Sturmian bounds for H₅⁴⁺ as a piece of the triangular lattice

Nuclei 1–5, each of charge 1, are fixed in the xy plane at (0,1), (1,0), (2,1), (3,0) and (4,1), with x in units of 2 and y in units of 2√3. An electron in ℝ³, at distances r₁, …, r₅ from them, has H = −½Δ − 1/r₁ − … − 1/r₅ in atomic units. We enclose its ground energy E.

Bounds are rounded outwards (lower ones down, upper ones up), and the ratios Mv/v up for E's lower bound and down for its upper one. Gaps and percentages of −E come from the printed bounds.

The point group C₂v makes the sites within {1,5} and {2,4} equivalent. The table gives the distances Rᵢⱼ, the potential of the other charges Zⱼ, and ⟨H⟩ (rounded up) in each nucleus's own 1s orbital. Distances, overlaps and matrices are shown rounded, but used unrounded.
site | to 1 | to 2 | to 3 | to 4 | to 5 | Σ Zⱼ/Rᵢⱼ | 1s energy
1 | 0 | 4 | 4 | 6.93 | 8 | 0.769 | −1.26
2 | 4 | 0 | 4 | 4 | 6.93 | 0.894 | −1.39
3 | 4 | 4 | 0 | 4 | 4 | 1.00 | −1.49
Site 3 gives E ≤ −1.49, and merging all 5 units of charge gives E ≥ −12.5.

In the inner product of −½Δ + k²/2, k/rᵢ = Σₙ Pᵢₙ/n, where Pᵢₙ projects on the n² Sturmians of shell n about site i (hydrogen orbitals, all with exponent k). So H ≥ −k²/2 exactly when K = Σ ZᵢPᵢₙ/n is at most k (Birman–Schwinger). Past shell N, replacing 1/n by 1/(N+1) raises K and gives a lower bound on E, while replacing it by 0 gives an upper bound. As Σₙ Pᵢₙ = 1, either leaves a finite matrix.

For N = 1, K ≤ 2.5 + ½Σ ZᵢPᵢ₁, and that sum's nonzero eigenvalues are those of Mᵢⱼ = S(Rᵢⱼ)Zⱼ, with the overlap S(R) = (1+kR)e^(−kR). For a positive v, the top one lies between the least and greatest (Mv)ᵢ/vᵢ (Collatz–Wielandt). At k = 3.05, S(4) = 6.6×10⁻⁵ and the rest are under 0.0005. With v = 1 the greatest ratio is 1.001. So K ≤ 2.5 + 1.001/2 ≤ 3.05, and E ≥ −4.65125.
For the upper bound, K ≥ Σ ZᵢPᵢ₁. At k = 1.15, S(4) = 0.056, S(6.93) = 0.0031 and S(8) = 0.0010. Here are M, with its columns summed over equivalent sites, and a v:
M | 1,5 | 2,4 | 3 | v | Mv/v
1 | 1.001 | 0.059 | 0.056 | 2 | 1.174
2 | 0.059 | 1.056 | 0.056 | 3 | 1.152
3 | 0.113 | 0.113 | 1 | 3 | 1.187
So K reaches 1.152 ≥ 1.15, and E ≤ −0.66125.

More shells, with k tuned, give these bounds in interval arithmetic. Only functions invariant under C₂v are needed, as the ground state is positive.
N | functions | tail 5/(N+1) | lower | upper | gap/(−E) | time
1 | 3 | 5/2 | −4.51 | −0.67 | 247% | 20 ms
2 | 11 | 5/3 | −2.73 | −0.85 | 121% | 20 ms
3 | 27 | 5/4 | −2.03 | −1.10 | 60% | 10 ms
4 | 53 | 1 | −1.73 | −1.30 | 28% | 20 ms
6 | 146 | 5/7 | −1.597 | −1.507 | 5.8% | 40 ms
8 | 310 | 5/9 | −1.574 | −1.537 | 2.4% | 0.1 s
12 | 931 | 5/13 | −1.564 | −1.552 | 0.77% | 0.8 s
15 | 1732 | 5/16 | −1.5611 | −1.5551 | 0.39% | 4.6 s
From N = 8 to 15 the gap falls like N^−2.9. The upper bound passes site 3's −1.49 by N = 6. An uncertified Ritz calculation in 251 Gaussians gives −1.5586.

A cut only misprices the weight beyond it. Here, uncertified, are the N = 15 trial state's weights ⟨Pᵢₙ⟩ in percent, the Gaussians' ⟨1/rᵢ⟩ = −∂E/∂Zᵢ, and the same derivative of the N = 2 lower bound.
site | n=1 | 2 | 3 | 4 | 5 | 6 | 7 | n>7 | ⟨1/rᵢ⟩ | at N=2
1 | 1.6 | 3.4 | 10.7 | 23.5 | 27.4 | 15.7 | 6.1 | 11.6 | 0.251 | 0.960
2 | 9.8 | 10.4 | 17.4 | 25.3 | 19.8 | 7.1 | 3.2 | 7.0 | 0.369 | 1.12
3 | 44.4 | 22.7 | 13.4 | 10.0 | 4.7 | 1.3 | 1.4 | 2.1 | 0.714 | 1.26
So ⟨−½Δ⟩ ≈ −1.559 + 2×0.251 + 2×0.369 + 0.714 ≈ 0.40. Cutting only some sites from 8 shells to 2 drops the lower bound from −1.574 to −1.989 for {1,5} (27% of −E), −1.955 for {2,4} (25%) and −1.655 for {3} (5.2%).

Taking one nucleus away, with the others fixed, releases its repulsion less the rise in E:
removed | N | new E | repulsion lost | net energy released
1 | 16 | [−1.3441, −1.3402] | [0.7693, 0.7694] | [0.548, 0.559]
2 | 10 | [−1.294, −1.276] | [0.8943, 0.8944] | [0.609, 0.634]
3 | 13 | [−1.203, −1.190] | 1 | [0.628, 0.648]
These bounds don't decide whether losing 2 or 3 releases most.